Gap of an XYZ ferromagnet at its factorizing field on the honeycomb bilayer

Spins ½ sit on the honeycomb bilayer (each site has 3 in-plane bonds and 1 interlayer bond). H sums a term h over the bonds: P + (1/2)Q, where P projects on 2|↑↑⟩ − 3|↓↓⟩ and Q on the singlet. Bound the least nonzero level Δ in the limit of large tori.

All bounds are rounded outwards (lower ones down, upper ones up). The percentage width comes from the printed bounds.

In Pauli matrices, h = 3/8 − (37/104)XX′ + (11/104)YY′ + (1/8)ZZ′ − (5/52)(Z + Z′). The two uniform products of |↑⟩ ± (√6/3)|↓⟩ have zero energy, and overlap by 1/5 per site.

Upper bounds. Call one ground state's spin 0 and the orthogonal spin 1. Then h gives 01 the energy 37/52 and 11 the energy 1/13, with amplitude 11/52 for 01 ↔ 10 and −√6/13 for 01 ↔ 11. Waves of a few flips become orthogonal to both ground states on large tori. One flip spread evenly over all sites costs 4 × 12/13 = 48/13. The normalized uniform waves of one flip, two on in-plane bonds and two on interlayer bonds have the matrix [[48/13,−6/13,−2√3/13], [−6/13,113/26,0], [−2√3/13,0,113/26]], whose lowest level gives Δ ≤ 3.40. The best one-flip Bloch wave found gives Δ ≤ 2.01. Allowing up to 4 moves away from one flip gains nothing in the first 3 digits.

Lower bounds come from H² ≥ γH. In H², products of disjoint bonds are ≥ 0, and adjacent ones obey {h,h′} ≥ −c(h + h′), with c set by the worse parity sector of three spins:
on ↓↑↑, ↑↓↑, ↑↑↓, ↓↓↓: h + h′ = [[29,−13,0,−24], [−13,26,−13,0], [0,−13,29,−24], [−24,0,−24,72]]/52, {h,h′} = [[416,−377,745,−1176], [−377,338,−377,624], [745,−377,416,−1176], [−1176,624,−1176,2592]]/2704, c = 0.2182 ≤ 0.219
Also (1/2)h ≤ h² ≤ h. So each bond is left with γ = 1/2 − 6 × 0.219 ≈ −0.81, which proves nothing.

Knabe's argument squares the star of bonds at each site, which counts each adjacent pair once and each h² twice. The star of 4 has gap ≥ 0.611 (a root of 2704x⁴ − 19240x³ + 45785x² − 41870x + 12504). Then each bond is left with γ = 0.611 + 0.611 − 1, and Δ ≥ 0.222.
The squares of bonds have gap 1. Square each instead, correct the count of h², and pay c for the adjacent pairs left over. Then the weakest bonds, the in-plane ones, are left with γ = 1 × 1 − 4 × 0.219, and Δ ≥ 0.124.

A semidefinite program instead splits H² − γH, sharing out its nearby products and each P and Q among clusters so that every cluster's operator is ≥ 0:
clusters added | shapes so far | unknown weights | Δ ≥ | seconds
three connected sites | 2 | 6 | fails (≈ −0.53) | 0.01
a site with its neighbours and all their mutual bonds | 3 | 12 | 0.552 | 0.03
loops of 4 and 6 sites | 5 | 24 | 1.63 | 0.07
all connected sets of 4 | 11 | 60 | 1.63 | 0.1
all connected sets of 5 | 25 | 236 | 1.75 | 0.6
two loops with a common bond, up to 7 sites | 26 | 250 | 1.81 | 0.4
Without the products of disjoint bonds, the last row would give 0.552.

So 1.81 ≤ Δ ≤ 2.01, a width of 10% of the upper bound.